The lowest S level of four bosons on a centre of charge 4, by projecting the repulsion

Four identical spinless bosons of unit mass and charge −1 move around a fixed charge Z = 4. In the continuum and in atomic units, H = Σᵢ(pᵢ²/2 − 4/rᵢ) + Σᵢ<ⱼ 1/rᵢⱼ. The sector S has L = 0 and even parity, with multiplets at E₁ ≤ E₂ ≤ …. Enclose E₁.

Bounds and ranges are rounded outwards (lower ends down, upper ends up), with the blocks' levels rounded down. The shares kept and each step's gap come from the printed numbers.

Without repulsion the orbitals lie at −8/n², and S begins with 1s⁴ at −32; 1s³2s at −26. So E₁ ≥ −32. As Z → ∞ the lowest level becomes 1s⁴. The hydrogenic Slater integrals of 1s⁴, in units of Z, are F⁰ = 5/8 for 1s².

For a projector P on pair functions, Cauchy–Schwarz gives 1/r₁₂ ≥ P(P r₁₂ P)⁻¹P (Bazley). With a single function this replaces ⟨1/r₁₂⟩ by 1/⟨r₁₂⟩. At Z = 4 the six pairs of 1s⁴ S are:
pair | number | ⟨1/r₁₂⟩ | ⟨r₁₂⟩ | share kept
1s² S | 6 | F⁰ = 2.500 | 0.5469 | 73%
Summed over pairs, that keeps 11.0 of a repulsion of 15.0.

Let P cover all pairs from 1s, so that a boson outside this set feels no repulsion. Lower all omitted orbitals of each l to the first of them, written for instance ≥2s (Fox). This comparison Hamiltonian splits into blocks. The inner block, with all four in the set, has one state, at −21.029. The others have infinitely degenerate levels. Here are the lowest few, one for each symmetry of the core, which is named by its largest component:
1s³ S + ≥2s: −18.515 − 8/4 ≥ −20.515
1s² S + ≥2s, ≥2s: −14.172 − 8/4 − 8/4 ≥ −18.172
No such block undercuts −21.029, so E₁ ≥ −21.029.

Next we add hydrogenic shells or compact orbitals r^(l+j) exp(−8r), j = 0, 1, …, whose one-boson levels are also replaced by lower bounds. Compact (1,1) means one s and one p in all. At each step E₁ lies above the lesser of the two block columns, and below full CI in the same orbitals, all verified in interval arithmetic. Gaps are relative to 12.729, the best CI energy's rise above −32, and times leave out the integrals and the other moves.
step | added | states | inner block's lowest level | lowest other block | CI | gap | seconds | other moves tried, and their gaps
1 | 1s | 1 | −21.029 | S + ≥2s at −20.515 | −16.999 | 32% | 0.1 | –
2 | 2s | 5 | −20.954 | S + ≥3s at −19.295 | −18.767 | 17% | 0.1 | compact (1,1): 20%
3 | compact (1,1) | 22 | −20.101 | S + ≥3s at −18.685 | −18.952 | 9.0% | 0.02 | 3s: 16%
4 | compact (2,2,1) | 104 | −19.650 | S + ≥3s at −18.406 | −19.154 | 3.9% | 0.06 | 3s: 8.4%
5 | compact (3,3,2,1) | 464 | −19.477 | S + ≥3s at −18.309 | −19.233 | 1.9% | 0.2 | 3s: 3.6%; 2p: 3.7%
6 | compact (5,4,3,2) | 1795 | −19.412 | S + ≥3s at −18.273 | −19.264 | 1.2% | 0.4 | 3s: 1.8%; 2p: 1.8%
7 | compact (7,6,5,4,3) | 14813 | −19.364 | S + ≥3s at −18.245 | −19.271 | 0.73% | 2.4 | 3s: 1.1%; 2p: 1.1%
8 | 2p | 17111 | −19.364 | S + ≥3s at −18.245 | −19.271 | 0.73% | 2.6 | 3s: 0.73%
Thus −19.364 ≤ E₁ ≤ −19.271, from step 8.

These diagnostics are uncertified, and use unrounded values. The last CI state's repulsion of 10.4 comes mainly from the pair symmetries below. The fourth column is the share that the projection misses in each step's own CI state, or a dash if that has no such pairs. The last is how far the lowest inner level, whichever state that then is, falls if this symmetry's repulsion is dropped.
symmetry | pairs | repulsion | missed at steps 1–8 | fall
S | 5.97 | 10.4 | 27%, 17%, 5.3%, 2.6%, 1.6%, 1.3%, 0.85%, 0.85% | 12.6
P° | 0.03 | 0.0499 | –, –, 18%, 6.6%, 3.2%, 2.5%, 1.5%, 1.5% | 0.100
In all 0.089 is missed, 99% of it in S pairs, against a last gap of 0.093. Traces aside, the CI state (in brackets, the inner block's) has 3.985 (3.986) s and 0.014 (0.013) p bosons, and in unscreened orbitals it includes 68% (69%) 1s⁴, 24% (23%) 1s³2s and 1.1% (0.99%) 1s²2s².

The S continuum starts at the lowest S level of three bosons, which a separate calculation puts in [−17.300, −17.299]. So E₁ is bound by 1.971 to 2.065. With the inner block's next level in place of its lowest, the lower bound on E₂ first clears −19.271 at step 3, with −18.685, and reaches −18.245 at step 7, which proves E₂ − E₁ ≥ 1.026.

Beyond first order, Δ = E₁ + (2)Z² − 3.75000Z lies in [−2.364, −2.271]. Projection and CI at other charges give:
Z = 6 (1s–2s + 25 compact): E₁ in [−51.957, −51.769], Δ in [−2.457, −2.269]
Z = 10 (1s, 2p + 25 compact): E₁ in [−165.159, −164.769], Δ in [−2.659, −2.269]